Forces and potentials from energy bounds for ¹A₁, ³B₂ and ¹B₂ in Be₂Li⁹⁺ (equilateral triangle, R = 1.25 bohr)

Two electrons move in the continuum around fixed nuclei: Be(1), Be(2) and Li form an equilateral triangle of side R, where R = 1.25. In atomic units Ĥ = h₁ + h₂ + 1/r₁₂, with h = −∇²/2 − 4/r_Be(1) − 4/r_Be(2) − 3/r_Li. Energies omit the nuclear repulsion, 2·12/1.25 + 16/1.25 = 32. The point group is C2v, with Be(1) at (0, 0.63, −0.30), Be(2) at (0, −0.63, −0.30) and Li at (0, 0, 0.79). In each of the sectors ¹A₁ (totally symmetric), ³B₂ (transforming like y) and ¹B₂, the levels are E₀ ≤ E₁ ≤ …, with each multiplet counted once. What does an enclosure of E₀ prove about the exact state?

Bounds are rounded outwards (lower ones and ρ down, upper ones up), and the factor 2λ + 2c − s is rounded up. Relative widths come from the printed numbers.

Certified lower bounds on the levels of h include −14.162 (1a₁), −13.262 (1b₂), −10.843 (2a₁) and −6.528 (2b₂). Their sums bound the levels of Ĥ, as the repulsion is positive. Bazley's projection, 1/r₁₂ ≥ (Q r₁₂ Q)⁻¹ with Q spanned by the pairs of 36 orbitals, restores part of it:

sector | some low configurations without repulsion | Bazley's E₀ ≥ | Bazley's E₁ ≥
¹A₁ | (1a₁)² −28.324, (1b₂)² −26.524, 1a₁ 2a₁ −25.005 | −27.054 | −24.907
³B₂ | 1a₁ 1b₂ −27.424, 1b₂ 2a₁ −24.105, 1a₁ 2b₂ −20.690 | −26.576 | −23.270
¹B₂ | 1a₁ 1b₂ −27.424, 1b₂ 2a₁ −24.105, 1a₁ 2b₂ −20.690 | −25.383 | −23.149

A normalized ψ of K correlated Gaussians has λ = ⟨Ĥ⟩ and r = (Ĥ − λ)ψ. Even with half its kinetic energy, h is certified to stay above −26. So with T the electrons' kinetic energy and any s > 0, Ĥ + c ≥ (T + s)/2 for c = 52 + s/2. Given ρ ≤ E₁ and μ ≥ ⟨r|(Ĥ + c)⁻¹|r⟩, the weighted Temple inequality bounds λ − E₀ by ε = μ(ρ + c)/(ρ − λ). Where Bazley's bound on E₀ is closer, ε is the distance to that. The part χ of ψ orthogonal to the exact state lies above ρ and has ⟨χ|Ĥ − E₀|χ⟩ ≤ ε, so ‖χ‖² ≤ b = ε/(ρ − λ) and ⟨χ|T|χ⟩ ≤ τ = 2ε + (2λ + 2c − s)b. By hydrogen's inequality ⟨χ|1/r|χ⟩ ≤ ‖χ‖‖∇χ‖, its 1/r₁₂ is at most √(bτ), and its Σ1/r over both electrons twice that. For an operator A ≥ 0, √⟨A⟩ obeys the triangle inequality, so the exact mean lies between the two values (√⟨ψ|A|ψ⟩ ± √⟨χ|A|χ⟩)², once the larger is divided by 1 − b. Each step is rounded outwards, with μ covering the rounding of λ, and each ± has one more unit in its last digit for the rounding of the root before it.

¹A₁ has ρ = −24.907, s = 10 and c = 57. Some smaller bases give:

K | λ | μ | ε | b | τ | √(T in ψ) ± √τ | exact T
32 | −26.9837 | 0.00591 | 0.0703 | 0.0339 | 1.84 | 3.67 ± 1.37 | [5, 27]
64 | −26.9858 | 0.000695 | 0.0108 | 0.00520 | 0.282 | 3.672 ± 0.533 | [9.8, 17.8]
128 | −26.98609 | 6.59×10⁻⁵ | 0.00102 | 0.000491 | 0.0267 | 3.672 ± 0.165 | [12.2, 14.8]

At K = 256 (64 s), λ = −26.986113 and μ = 1.10×10⁻⁵. Rounding up, ε = 0.000170, b = 0.000170/2.079113 = 8.18×10⁻⁵, τ = 2·0.000170 + 50.03·8.18×10⁻⁵ = 0.00444 and √(bτ) = 0.000603.

A | mean in ψ | its root ± √(bound in χ) | exact mean | relative width
T | 13.48562 | 3.6723 ± 0.0668 | [12.99, 13.99] | 7.4%
1/r₁₂ | 1.10314 | 1.0503 ± 0.0247 | [1.05, 1.16] | 10%
Σ1/r_Be(1) | 4.50794 | 2.1232 ± 0.0349 | [4.36, 4.66] | 6.7%
Σ1/r_Li | 1.83711 | 1.3554 ± 0.0349 | [1.74, 1.94] | 11%

³B₂ has ρ = −23.27, s = 10 and c = 57. Some smaller bases give:

K | λ | μ | ε | b | τ | √(T in ψ) ± √τ | exact T
32 | −26.5398 | 0.00181 | 0.0187 | 0.00572 | 0.329 | 3.992 ± 0.575 | [11.6, 21.0]
64 | −26.54049 | 0.000199 | 0.00206 | 0.000630 | 0.0362 | 3.992 ± 0.192 | [14.4, 17.6]
128 | −26.540558 | 1.99×10⁻⁵ | 0.000206 | 6.30×10⁻⁵ | 0.00362 | 3.9922 ± 0.0603 | [15.45, 16.43]

At K = 256 (82 s), λ = −26.5405640 and μ = 4.43×10⁻⁶. Rounding up, ε = 0.0000457, b = 0.0000457/3.2705640 = 1.40×10⁻⁵, τ = 2·0.0000457 + 50.92·1.40×10⁻⁵ = 0.000805 and √(bτ) = 0.000107.

A | mean in ψ | its root ± √(bound in χ) | exact mean | relative width
T | 15.93798 | 3.9922 ± 0.0285 | [15.71, 16.17] | 2.9%
1/r₁₂ | 0.84538 | 0.9194 ± 0.0105 | [0.826, 0.865] | 4.6%
Σ1/r_Be(1) | 4.77137 | 2.1843 ± 0.0148 | [4.70, 4.84] | 2.9%
Σ1/r_Li | 1.71767 | 1.3106 ± 0.0148 | [1.679, 1.757] | 4.5%

¹B₂ has ρ = −23.149, s = 10 and c = 57. Some smaller bases give:

K | λ | μ | ε | b | τ | √(T in ψ) ± √τ | exact T
32 | −25.1457 | 0.00499 | 0.0846 | 0.0424 | 2.45 | 3.70 ± 1.58 | [4, 30]
64 | −25.14775 | 0.000557 | 0.00944 | 0.00473 | 0.273 | 3.699 ± 0.524 | [10.0, 18.0]
128 | −25.14796 | 5.96×10⁻⁵ | 0.00101 | 0.000506 | 0.0292 | 3.699 ± 0.172 | [12.4, 15.0]

At K = 256 (83 s), λ = −25.147980 and μ = 9.38×10⁻⁶. Rounding up, ε = 0.000159, b = 0.000159/1.998980 = 7.96×10⁻⁵, τ = 2·0.000159 + 53.71·7.96×10⁻⁵ = 0.00460 and √(bτ) = 0.000606.

A | mean in ψ | its root ± √(bound in χ) | exact mean | relative width
T | 13.67925 | 3.6985 ± 0.0680 | [13.1, 14.2] | 8.0%
1/r₁₂ | 2.04324 | 1.4294 ± 0.0248 | [1.97, 2.12] | 7.3%
Σ1/r_Be(1) | 4.39378 | 2.0961 ± 0.0350 | [4.24, 4.55] | 7.1%
Σ1/r_Li | 1.90676 | 1.3809 ± 0.0350 | [1.81, 2.01] | 10%

The total energy E is E₀ ∈ [λ − ε, λ] plus the centres' own 32. The virial theorem gives the force on a uniform stretch, −R dE/dR = E + ⟨T⟩:

state | E | E + ⟨T⟩ | dE/dR | the frame tends to
¹A₁ | [5.0137, 5.0139] | [18.0037, 19.0039] | [−15.21, −14.40] | expand
³B₂ | [5.4593, 5.4595] | [21.1693, 21.6295] | [−17.31, −16.93] | expand
¹B₂ | [6.8518, 6.8521] | [19.9518, 21.0521] | [−16.85, −15.96] | expand

The exact means are ordered (with chains of overlapping ones in braces) as follows.
T: {¹A₁, ¹B₂} < ³B₂
1/r₁₂: ³B₂ < ¹A₁ < ¹B₂
Σ1/r_Be(1): {¹B₂, ¹A₁} < ³B₂
Σ1/r_Li: {³B₂, ¹A₁, ¹B₂}, where ³B₂ lies below ¹B₂